A few dressed operators in place of all of T1 and T2: 7 electrons in 6 orbitals of AsO at 1.58 Å

AsO, with its nuclei 1.58 Å apart along z. We keep 7 electrons in 6 localized ROHF/def2-TZVP orbitals of the doublet, and freeze the other 34. Filled in the mean field: 1 = s(As), 2 = πx(As–O), 3 = σ(As–O). Half filled: 4 = πx*(As–O). Empty: 5 = πy*(As–O), 6 = σ*(As–O).

H = Σ h_pq E_pq + ½ Σ (pq|rs)(E_pq E_rs − δ_qr E_ps), where E_pq = a_p†a_q + b_p†b_q, and a and b annihilate up and down electrons. Our bounds are for this finite model, defined by these rounded integrals, with h_pq = h_qp, (pq|rs) = (qp|rs) = (rs|pq) and all others zero. All energies are in millihartree.
h11 = −2657, h22 = −3169, h33 = −4049, h44 = −2303, h55 = −2518, h66 = −2461, h13 = −175, h16 = −230, h24 = 222, h36 = 348
(11|11) = 480, (11|22) = 270, (11|33) = 319, (11|44) = 385, (11|55) = 364, (11|66) = 348, (22|22) = 635, (22|33) = 630, (22|44) = 331, (22|55) = 378, (22|66) = 445, (33|33) = 836, (33|44) = 355, (33|55) = 420, (33|66) = 540, (44|44) = 372, (44|55) = 333, (44|66) = 339, (55|55) = 384, (55|66) = 368, (66|66) = 427
(12|12) = 10, (13|13) = 9, (14|14) = 78, (15|15) = 65, (16|16) = 45, (23|23) = 77, (24|24) = 68, (25|25) = 10, (26|26) = 24, (34|34) = 9, (35|35) = 16, (36|36) = 122, (45|45) = 18, (46|46) = 18, (56|56) = 24
(11|13) = −5, (11|16) = −27, (11|24) = 48, (11|36) = 44, (22|13) = 10, (22|16) = 59, (22|24) = −127, (22|36) = −136, (33|13) = 19, (33|16) = 77, (33|24) = −99, (33|36) = −166, (44|13) = 4, (44|16) = 8, (44|24) = 18, (44|36) = 5, (55|13) = 6, (55|16) = 23, (55|24) = −17, (55|36) = −26, (66|13) = 9, (66|16) = 33, (66|24) = −37, (66|36) = −66
(12|14) = 26, (12|23) = 7, (12|26) = 8, (12|34) = 2, (12|46) = 6, (13|16) = 17, (13|24) = 3, (13|36) = 10, (14|23) = 18, (14|26) = 12, (14|34) = 1, (14|46) = 10, (15|35) = 2, (15|56) = 15, (16|24) = −12, (16|36) = −13, (23|26) = −15, (23|34) = −15, (23|46) = 24, (24|36) = 68, (25|45) = 2, (26|34) = 13, (26|46) = 2, (34|46) = 1, (35|56) = −3

Can we bound the energy E of the lowest doublet to within 3 with a few well-chosen sums of cubic operators? The variational 2-RDM (two-electron reduced density matrix) lower bound, or bootstrap, is a semidefinite program. Its unknowns are the one- and two-body moments (expectation values), and it minimizes ⟨H⟩ under conditions that the true state meets. The moments that it finds, the minimizer, need not be those of any state. They can be taken real, and averaged over spin rotations and the changes of orbitals' signs that leave H unchanged. For an open shell, averaging over rotations makes the program smaller but the bound weaker. We start with the sum rules ⟨N⟩ = 7, ⟨E_pq N⟩ = 7⟨E_pq⟩ and ⟨S²⟩ = ¾, and with ⟨O†O⟩ ≥ 0 for every O that removes two electrons (the P condition), adds two (Q) or moves one (G). The three-index conditions T1 and T2 are large, so we impose them only on a few chosen operators, such as eigenvectors of their matrices at the current minimizer. Each can give a separate inequality, or a row of a small matrix, which covers their combinations too. At each step we try further conditions, shortlist them by their results, and from that list keep the cheapest that meets the target, or else the cheapest that gains at least nine tenths as much as the best.

For orbital 1, say, α1 = a1†a1, β1 = b1†b1, α1′ = 1 − α1, n1 = E11, m1 = 2 − n1, q1 = n1 − 1, S1 is its spin, and z1, s1 and d1 project on zero, single and double occupation. A configuration lists the number of electrons in each orbital. The upper bound comes from a truncated configuration-interaction (CI) trial state, here CI in the configurations 222010, 212110, 202210, 211111, 022210, 112111, 220012, 022012, 122011, 202012, 121210 and 221011, at −13452.32. Its main configurations, with their weights rounded down, are 222010 89.7%, 212110 6.6%, 202210 1.3%, 211111 0.92%, 022210 0.51%, 112111 0.34%. We build several such states with the help of full CI, which is affordable here, and pick one with a small error. Full CI also guides the search, by showing how much is left to gain. Numbers are computed in floating point unless they are called proved. Proved bounds are rounded outwards. Unproved energies and gains can be off by 1 in their last digit, as we round them so that they add up. Working uses the printed numbers, an expectation value given without working uses the unrounded moments, and a 0 may be a small number rounded.

Step 1. P, Q and G give −13462.49, which leaves a gap of 10.17. We show a few of the moments, rounded, in units of 10⁻⁴. We mostly pick ones that differ a lot from the trial state's, or that a test below depends on.
moment | meaning | trial state | minimizer
d4 | πx*(As–O) doubly occupied | 192 | 102
m2 | holes in πx(As–O) | 1070 | 841
n4 | electrons in πx*(As–O) | 1170 | 5123
q5 | excess electrons in πy*(As–O) | 0 | −4096
s5 | πy*(As–O) singly occupied | 10000 | 5802
E51² | a pair from s(As) to πy*(As–O) | 0 | −980
E63² | a pair from σ(As–O) to σ*(As–O) | −947 | −1284
Against the trial state, the minimizer changes the terms of H that move no electrons by −13.8. Among the others, it saves most on moving a pair from s(As) to πy*(As–O) (−6.4), then a pair from σ(As–O) to σ*(As–O) (−4.1), then an electron from s(As) to σ*(As–O) (−2.2).

Erdahl's T1 condition is ⟨O†O + OO†⟩ ≥ 0 for any sum O of products of three annihilators. The three-body terms cancel. T2 is like T1, but for products of a creator followed by two annihilators.
We count one eigenvector for each spin multiplet, and mark the quartets with a star. T1's lowest eigenvalues are −153, −106, −101, −100, −76, −60, −57, −42, −37, −33. T2's lowest eigenvalues are −112, −109, −100, −88*, −85, −85, −84, −82, −70*, −69. The lowest eigenvector of T1 begins 0.73 b5a4b2 − 0.62 a5b4b2 − 0.15 b6b5a1 + 0.11 b5b2a2 − 0.11 b5b4a2. These terms carry 96% of its weight, and on their own give ⟨O†O + OO†⟩ = −111.

To find the numbered tests, we scan thousands of simple three-index inequalities at the minimizer, and pick a few that it breaks, favouring short ones with a large estimated gain.

(1) This tests the amplitude for moving two electrons from πx(As–O) and πx*(As–O) to s(As) and σ*(As–O) with the T1 operators u = b1a4a6 and v = a2a4b4, writing (u,v) for ⟨u†v + vu†⟩.
(u,u) = ⟨β1α4α6 + β1′α4′α6′⟩ = ⟨½ m1 − ¼ m1n4 − ¼ m1n6 + ¼ n4n6 − ⅓ S1·S4 − ⅓ S1·S6 + ⅓ S4·S6⟩ = ½(261) − ¼(396) − ¼(273) + ¼(243) − ⅓(−13) − ⅓(−10) + ⅓(−48) ≈ 15.7
(v,v) = ⟨α2α4β4 + α2′α4′β4′⟩ = ⟨½ m2 + d4 − ½ m2n4⟩ = ½(841) + 102 − ½(1125) = −40, which is already impossible
(u,v) = ⟨−a6†b1†b4a2⟩ = ⟨−⅙ E12E64 − ⅓ E62E14⟩ = −⅙(33) − ⅓(96) = −37.5
For O = u + v, (O,O) = 15.7 + (−40) + 2(−37.5) ≈ −99, which is impossible. The trial state gives 27.3.

T2′ extends T2 by letting each of its two squares add its own single annihilators, on any of the same orbitals, to O. Three sets in braces give the orbitals for each of O's three factors. Eigenvectors halfway to the trial state are taken at the mean of its moments and the minimizer's.
A condition's cost is its number of Lagrange multipliers: one for an equation or inequality, and r(r + 1)/2 for each spin block with r rows, which makes 2034 for P, Q and G. Its gain is the rise in the bound when we add it and solve again.
To search for good orbitals for a type of condition, we estimate the gains of many choices, solve with up to three of the most promising, and list the best. Other candidates may just take the orbitals of a numbered test. In all we solve with 13 conditions, and list 11.
condition | cost | gain
lowest T2 eigenvector | 1 | 0.56
(1) with any coefficients | 3 | 0.27
8 lowest T1 eigenvectors as separate inequalities | 8 | 0.92
8 lowest T2 eigenvectors as separate inequalities | 8 | 1.61
16 lowest T2 eigenvectors as separate inequalities | 16 | 2.72
8 lowest T2 eigenvectors as one matrix | 29 | 2.23
8 lowest T1 eigenvectors as one matrix | 36 | 1.61
8 lowest T1 eigenvectors halfway to the trial state as one matrix | 36 | 1.84
16 lowest T1 eigenvectors as one matrix | 97 | 2.14
T2′ on the commutators [H, a_p] | 171 | 0.21
T1 on {2,5}{1,2,4}{1,4,5} | 181 | 0.77
We keep the 16 lowest T2 eigenvectors as separate inequalities, and the gap falls to 7.45.

Step 2.
moment | meaning | trial state | minimizer
d6 | σ*(As–O) doubly occupied | 34 | 55
q5 | excess electrons in πy*(As–O) | 0 | −3208
s5 | πy*(As–O) singly occupied | 10000 | 6644
E51² | a pair from s(As) to πy*(As–O) | 0 | −625
E51E65 | electrons from s(As) to πy*(As–O) and from πy*(As–O) to σ*(As–O) | −397 | −820

T1's lowest eigenvalues are −77, −65, −45, −35, −33, −27, −23, −16, −16*, −15*. T2's lowest eigenvalues are −75, −61, −52, −44, −39, −38*, −37, −35, −33*, −32. The lowest eigenvector of T1 begins 0.96 b4a4b2 − 0.14 b5a5b2 − 0.12 b5a5b4 − 0.10 a6b2b1 + 0.09 b4b2a2. These terms carry 97% of its weight, and on their own give ⟨O†O + OO†⟩ = −47.

(2) This tests the amplitude for moving an electron from s(As) to σ(As–O) with the T2 operators u = b6†a3a6, v = b6†a1a6 and w = b5†a5a6.
(u,u) = ⟨α3α6β6′ + α3′α6′β6⟩ = ⟨½ n6 − d6 + ⅔ S3·S6⟩ = ½(210) − 55 + ⅔(−57) = 12
(v,v) = ⟨α1α6β6′ + α1′α6′β6⟩ = ⟨½ n6 − d6 + ⅔ S1·S6⟩ = ½(210) − 55 + ⅔(−20) ≈ 37
(w,w) = ⟨α5β5′α6 + α5′β5α6′⟩ = ⟨½ s5 + ⅔ S5·S6⟩ = ½(6644) + ⅔(−36) = 3298
(u,v) = ⟨a3†a1α6 − a3†a1β6⟩ = ⟨−⅙ E31n6 − ⅓ E61E36⟩ = −⅙(84) − ⅓(−121) ≈ 26.3
(u,w) = ⟨−a5†b6†b5a3⟩ = ⟨−⅙ E63 − ⅙ E63q5 − ⅓ E53E65⟩ = −⅙(−130) − ⅙(6) − ⅓(260) = −66
(v,w) = ⟨−a5†b6†b5a1⟩ = ⟨−⅙ E61 − ⅙ E61q5 − ⅓ E51E65⟩ = −⅙(200) − ⅙(−69) − ⅓(−820) = 251.5
For O = 15u − 13v + w, (O,O) = 225(12) + 169(37) + 3298 − 390(26.3) + 30(−66) − 26(251.5) = −6525, which is impossible. The trial state gives 5384.

We solve with 12 conditions, and list 10.
condition | cost | gain
(2) with any coefficients | 6 | 0.24
8 lowest T1 eigenvectors as separate inequalities | 8 | 0.34
8 lowest T2 eigenvectors as separate inequalities | 8 | 0.49
16 lowest T2 eigenvectors as separate inequalities | 16 | 0.72
8 lowest T1 eigenvectors halfway to the trial state as one matrix | 29 | 0.60
8 lowest T2 eigenvectors as one matrix | 29 | 0.62
8 lowest T1 eigenvectors as one matrix | 36 | 0.68
15 lowest T1 eigenvectors as one matrix | 84 | 0.84
8 lowest T2 eigenvectors in one matrix with those kept | 192 | 1.17
T1 on {6}{1,2,3}{1,2,3,4,6} | 192 | 0.41
We keep the 8 lowest T2 eigenvectors in one matrix with those kept, and the gap falls to 6.28.

Step 3.
moment | meaning | trial state | minimizer
d6 | σ*(As–O) doubly occupied | 34 | 54
q5 | excess electrons in πy*(As–O) | 0 | −1438
s5 | πy*(As–O) singly occupied | 10000 | 8481
S2·S3 | spin correlation of πx(As–O) and σ(As–O) | −20 | −36
E63² | a pair from σ(As–O) to σ*(As–O) | −947 | −1150

T1's lowest eigenvalues are −77, −31, −16, −14, −11, −11*, −10, −9.0, −7.4*, −6.5. T2's lowest eigenvalues are −44, −28, −28, −26, −25*, −24, −23*, −23, −22, −21. The lowest eigenvector of T1 begins 0.71 a5b4b2 − 0.67 b5a4b2 + 0.11 b6b5a1 + 0.10 b5b4a4 − 0.10 b5b2a2. These terms carry 99% of its weight, and on their own give ⟨O†O + OO†⟩ = −73.

(3) This tests the spins and occupations of πx(As–O), σ(As–O) and σ*(As–O) with the T2 operators u = b3†a2a3, v = b6†a2a6 and w = b1†a1a2.
(u,u) = ⟨α2α3β3′ + α2′α3′β3⟩ = ⟨½ m3 − z3 + ⅔ S2·S3⟩ = ½(167) − 35 + ⅔(−36) = 24.5
(v,v) = ⟨α2α6β6′ + α2′α6′β6⟩ = ⟨½ n6 − d6 + ⅔ S2·S6⟩ = ½(215) − 54 + ⅔(10) ≈ 60
(w,w) = ⟨α1β1′α2 + α1′β1α2′⟩ = ⟨½ m1 − z1 + ⅔ S1·S2⟩ = ½(196) − 82 + ⅔(6) = 20
(u,v) = ⟨−a3†b6†b3a6⟩ = ⟨⅔ S3·S6⟩ = ⅔(−61) ≈ −41
(u,w) = ⟨a1†b3†b1a3⟩ = ⟨−⅔ S1·S3⟩ = −⅔(−4) ≈ 2.7
(v,w) = ⟨a1†b6†b1a6⟩ = ⟨−⅔ S1·S6⟩ = −⅔(−20) ≈ 13.3
For O = 4u + 3v − 2w, (O,O) = 16(24.5) + 9(60) + 4(20) + 24(−41) − 16(2.7) − 12(13.3) ≈ −175, which is impossible. The trial state gives 68. Mixing in 175/243 ≈ 72% of the trial state would repair it, so alone it can close at most that much of the gap.

We solve with 11 conditions, and list 10.
condition | cost | gain
lowest T1 eigenvector | 1 | 0.11
(3) alone | 1 | 0.23
8 lowest T1 eigenvectors as separate inequalities | 8 | 0.26
8 lowest T2 eigenvectors as separate inequalities | 8 | 0.71
15 lowest T1 eigenvectors as separate inequalities | 15 | 0.31
8 lowest T2 eigenvectors as one matrix | 24 | 0.83
8 lowest T1 eigenvectors as one matrix | 29 | 0.28
16 lowest T2 eigenvectors as one matrix | 88 | 1.09
T2 on {1,6}†{1,6}{3,5} | 172 | 0.41
8 lowest T2 eigenvectors in one matrix with those kept | 336 | 1.04
We keep the 16 lowest T2 eigenvectors as one matrix, and the gap falls to 5.19.

Step 4.
moment | meaning | trial state | minimizer
q5 | excess electrons in πy*(As–O) | 0 | −3732
s5 | πy*(As–O) singly occupied | 10000 | 6118
z1 | s(As) empty | 56 | 71
E51² | a pair from s(As) to πy*(As–O) | 0 | −714
E41E64 | electrons from s(As) to πx*(As–O) and from πx*(As–O) to σ*(As–O) | −153 | −402
Against the trial state, the minimizer changes the terms of H that move no electrons by −18.4. Among the others, it saves most on moving a pair from s(As) to πy*(As–O) (−4.6), then a pair from σ(As–O) to σ*(As–O) (−1.9).

T1's lowest eigenvalues are −65, −29, −17, −11, −9.3, −9.2*, −8.3, −5.6, −5.0*, −2.2. T2's lowest eigenvalues are −27, −27, −24, −22, −22*, −20, −19, −17, −15, −15*. The lowest eigenvector of T1 begins 0.70 a5b4b2 − 0.68 b5a4b2 + 0.12 b6b5a1 − 0.07 b6b5a3 + 0.07 b5b4a4. These terms carry 98% of its weight, and on their own give ⟨O†O + OO†⟩ = −49.

(4) This tests the amplitude for moving an electron from s(As) to σ*(As–O) with the T2 operators u = b1†a1a6, v = b4†a1a4 and w = b5†a1a5.
(u,u) = ⟨α1β1′α6 + α1′β1α6′⟩ = ⟨½ m1 − z1 + ⅔ S1·S6⟩ = ½(171) − 71 + ⅔(−22) ≈ −0.2, which is already impossible
(v,v) = ⟨α1α4β4′ + α1′α4′β4⟩ = ⟨½ n4 − d4 + ⅔ S1·S4⟩ = ½(4603) − 152 + ⅔(−17) ≈ 2138
(w,w) = ⟨α1α5β5′ + α1′α5′β5⟩ = ⟨½ s5 + ⅔ S1·S5⟩ = ½(6118) + ⅔(−1) ≈ 3058
(u,v) = ⟨−a6†b4†b1a4⟩ = ⟨−⅙ E61n4 − ⅓ E41E64⟩ = −⅙(279) − ⅓(−402) = 87.5
(u,w) = ⟨−a6†b5†b1a5⟩ = ⟨−⅙ E61 − ⅙ E61q5 − ⅓ E51E65⟩ = −⅙(164) − ⅙(−78) − ⅓(−422) ≈ 126
(v,w) = ⟨−a4†b5†b4a5⟩ = ⟨⅔ S4·S5⟩ = ⅔(167) ≈ 111
For O = 20u − v − w, (O,O) = 400(−0.2) + 2138 + 3058 − 40(87.5) − 40(126) + 2(111) = −3202, which is impossible. The trial state gives 3617.

We solve with 12 conditions, and list 10.
condition | cost | gain
lowest T1 eigenvector | 1 | 0.11
(4) with any coefficients | 6 | 0.10
8 lowest T1 eigenvectors as separate inequalities | 8 | 0.21
8 lowest T2 eigenvectors as separate inequalities | 8 | 0.35
8 lowest T2 eigenvectors halfway to the trial state as one matrix | 21 | 0.41
8 lowest T1 eigenvectors as one matrix | 29 | 0.22
8 lowest T2 eigenvectors as one matrix | 29 | 0.36
T2 on {1,3}†{6}{1,3} | 46 | 0.01
12 lowest T1 eigenvectors as one matrix | 58 | 0.25
8 lowest T2 eigenvectors in one matrix with those kept | 769 | 0.91
We keep the 8 lowest T2 eigenvectors in one matrix with those kept, and the gap falls to 4.28.

Step 5.
moment | meaning | trial state | minimizer
d6 | σ*(As–O) doubly occupied | 34 | 48
q5 | excess electrons in πy*(As–O) | 0 | −2914
s5 | πy*(As–O) singly occupied | 10000 | 6993
z1 | s(As) empty | 56 | 64
E51² | a pair from s(As) to πy*(As–O) | 0 | −473

T1's lowest eigenvalues are −75, −20, −13*, −10, −7.9, −6.3, −1.4, −1.0*, −0.9. T2's lowest eigenvalues are −14*, −11*, −11*, −10*, −9.7, −9.3, −9.1, −9.0, −7.4, −7.1. The lowest eigenvector of T1 begins 0.71 b5a4b2 − 0.68 a5b4b2 − 0.10 b6b5a1 + 0.08 b5b2a2 − 0.08 b5b4a4. These terms carry 99% of its weight, and on their own give ⟨O†O + OO†⟩ = −72.

(5) This tests the spins and occupations of σ(As–O), πx*(As–O) and σ*(As–O) with the T2 operators u = b1†a1a4, v = b3†a3a4 and w = b6†a4a6.
(u,u) = ⟨α1β1′α4 + α1′β1α4′⟩ = ⟨½ m1 − z1 + ⅔ S1·S4⟩ = ½(158) − 64 + ⅔(−15) = 5
(v,v) = ⟨α3β3′α4 + α3′β3α4′⟩ = ⟨½ m3 − z3 + ⅔ S3·S4⟩ = ½(159) − 33 + ⅔(3) = 48.5
(w,w) = ⟨α4α6β6′ + α4′α6′β6⟩ = ⟨½ n6 − d6 + ⅔ S4·S6⟩ = ½(213) − 48 + ⅔(−17) ≈ 47
(u,v) = ⟨−a1†b3†b1a3⟩ = ⟨⅔ S1·S3⟩ = ⅔(−4) ≈ −2.7
(u,w) = ⟨a1†b6†b1a6⟩ = ⟨−⅔ S1·S6⟩ = −⅔(−18) = 12
(v,w) = ⟨a3†b6†b3a6⟩ = ⟨−⅔ S3·S6⟩ = −⅔(−63) = 42
For O = 3u + 2v − 2w, (O,O) = 9(5) + 4(48.5) + 4(47) + 12(−2.7) − 12(12) − 8(42) ≈ −85, which is impossible. The trial state gives 69. So alone it can close at most 85/154 ≈ 55% of the gap.

We solve with 11 conditions, and list 10.
condition | cost | gain
lowest T2 eigenvector | 1 | 0.01
(5) alone | 1 | 0.02
8 lowest T1 eigenvectors as separate inequalities | 8 | 0.13
8 lowest T2 eigenvectors as separate inequalities | 8 | 0.20
5 lowest T1 eigenvectors halfway to the trial state as one matrix | 11 | 0.13
8 lowest T2 eigenvectors as one matrix | 20 | 0.23
8 lowest T1 eigenvectors as one matrix | 24 | 0.14
9 lowest T1 eigenvectors as one matrix | 31 | 0.15
T2 on {5}†{1,3}{1,6} | 34 | 0.02
8 lowest T2 eigenvectors in one matrix with those kept | 981 | 0.47
We keep the 8 lowest T2 eigenvectors in one matrix with those kept, and the gap falls to 3.81.

Step 6.
moment | meaning | trial state | minimizer
q5 | excess electrons in πy*(As–O) | 0 | −3035
s5 | πy*(As–O) singly occupied | 10000 | 6849
n4q5 | electrons in πx*(As–O) times excess electrons in πy*(As–O) | 0 | −3083
S4·S5 | spin correlation of πx*(As–O) and πy*(As–O) | 55 | 154
E51² | a pair from s(As) to πy*(As–O) | 0 | −505

T1's lowest eigenvalues are −64, −20, −5.4, −4.5, −1.8, −1.0*, −0.3*. T2's lowest eigenvalues are −8.1, −7.9, −6.2, −5.5, −5.2*, −5.2*, −5.1*, −4.9, −4.9, −4.5. The lowest eigenvector of T1 begins 0.69 b5a4b2 − 0.68 a5b4b2 − 0.14 b6b5a1 + 0.10 a6b5b1 + 0.09 b5b2a2. These terms carry 98% of its weight, and on their own give ⟨O†O + OO†⟩ = −36.

(6) This tests the spins and occupations of πx(As–O), πx*(As–O) and πy*(As–O) with the T1 operators u = a2a4b5, v = a2b4a5 and w = b2a4a5.
(u,u) = ⟨α2α4β5 + α2′α4′β5′⟩ = ⟨¼ m2 + ¼ n4 − ¼ m2n4 − ¼ m2q5 + ¼ n4q5 + ⅓ S2·S4 − ⅓ S2·S5 − ⅓ S4·S5⟩ = 15
(v,v) = ⟨α2β4α5 + α2′β4′α5′⟩ = ⟨¼ m2 + ¼ n4 − ¼ m2n4 − ¼ m2q5 + ¼ n4q5 − ⅓ S2·S4 + ⅓ S2·S5 − ⅓ S4·S5⟩ = 209
(w,w) = ⟨β2α4α5 + β2′α4′α5′⟩ = ⟨¼ m2 + ¼ n4 − ¼ m2n4 − ¼ m2q5 + ¼ n4q5 − ⅓ S2·S4 − ⅓ S2·S5 + ⅓ S4·S5⟩ = 388
(u,v) = ⟨−a4†b5†b4a5⟩ = ⟨⅔ S4·S5⟩ = 103
(u,w) = ⟨−a2†b5†b2a5⟩ = ⟨⅔ S2·S5⟩ = −76
(v,w) = ⟨−a2†b4†b2a4⟩ = ⟨⅔ S2·S4⟩ = −270
For O = 4u − 3v − w, (O,O) = 16(15) + 9(209) + 388 − 24(103) − 8(−76) + 6(−270) = −975, which is impossible. The trial state gives 1576. So alone it can close at most 975/2551 ≈ 38% of the gap.

condition | cost | gain
lowest T1 eigenvector | 1 | 0.05
lowest T2 eigenvector | 1 | 0.03
(6) alone | 1 | 0.03
7 lowest T1 eigenvectors as separate inequalities | 7 | 0.07
8 lowest T2 eigenvectors as separate inequalities | 8 | 0.14
7 lowest T1 eigenvectors as one matrix | 18 | 0.09
8 lowest T2 eigenvectors as one matrix | 21 | 0.16
T2 on {1,3,6}†{5}{1,6} | 99 | 0.00
8 lowest T2 eigenvectors in one matrix with those kept | 1252 | 0.33
We keep the 8 lowest T2 eigenvectors in one matrix with those kept, and the gap falls to 3.48.

We stop here, at our limit of six steps.

These six additions cost 3298, and fall short of the target. Leaving out each addition in turn would lose 0.00, 0.00, 0.00, 0.00, 0.00 and 0.33. For comparison, P, Q and G would leave 6.79 with all of T1 at a cost of 2695, or 2.01 with all of T2′ at a cost of 30201.

For the member of the multiplet with Sz = S, which S₊ annihilates, instead of the average over rotations, P, Q and G alone would cost 5772 and leave an energy gap of 5.87.

For the conditions that we kept, the Lagrange multipliers write H as a constant plus terms with nonnegative expectation values (a sum-of-squares certificate, too long to print). Rounding them and the trial state, checking in exact arithmetic and rounding the result outwards proves −13455.80 ≤ E ≤ −13452.32.
Evaluating the certificate in the trial state shows where the remaining gap is, rounded so as to add up: 0.37 in Q, 0.94 in G, 0.01 in step 4's addition, 0.23 in step 5's addition and 1.93 in step 6's addition. The other conditions have under 0.01 each. Full CI gives −13454.00, so 1.68 of the gap is the trial state's own error.